A Landau-level droplet of five bosons at L = 10 with V₀ and V₂ repulsion: bounds from pair numbers

Five bosons in the plane are restricted to one Landau level, with orbitals of angular momentum 0, 1, 2, … and total angular momentum L = 10, which leaves 30 states. A pair of relative angular momentum m (even) has the energy V_m = 1 at m = 0, 0.5 at m = 2 and 0 beyond. Bound the least interaction energy E.

After allowing for any numerical error, bounds are rounded outwards (lower ones down, upper ones up).

The energy is Σ V_m n_m, where n_m ≥ 0 is the mean number of pairs with that m, so conditions on the n_m bound it from below. The m of the 10 pairs sum to 5/2 times the part of L that isn't in the centre of mass, so Σ m n_m ≤ 5·10/2 = 25, a mean m ≤ 5/2. The optimum, on the convex hull of V_m, is n₀ = 3.75 and n₄ = 6.25, with V₀ = 1 and V₄ = 0, so E ≥ 3.75·1 + 6.25·0 → 3.750.

The guiding-centre structure factor at wave number √x is a mean square. Averaged over directions, that says S(x) = 2.5 exp(x/2) + Σ n_m L_m(x) ≥ 0, with Laguerre's L_m. That optimum satisfies this at all 19 points tried, so nothing is gained.

From above, the best single configuration, in the orbitals 2⁵ (exponents are occupations), has n₀, n₂, …, n₁₀ ≈ 3.75, 2.50, 3.75, 0, 0, 0 and, from all its unrounded n_m, E ≤ 5.000. Diagonalization gives 2.53, 2.43, 5.03, 0, 0, 0 and E ≤ 3.751. So the pair bound is already sharp, to within 10⁻⁶ before rounding.

For L = 7 to 12, the best of these methods, rerun at each L, put E in [5.625, 5.626], [5.000, 5.001], [4.375, 4.376], [3.750, 3.751], [3.125, 3.649], [2.500, 3.562]. So it falls strictly on reaching L = 8, 9, 10 and 11, where the lowest state can't be a centre-of-mass excitation.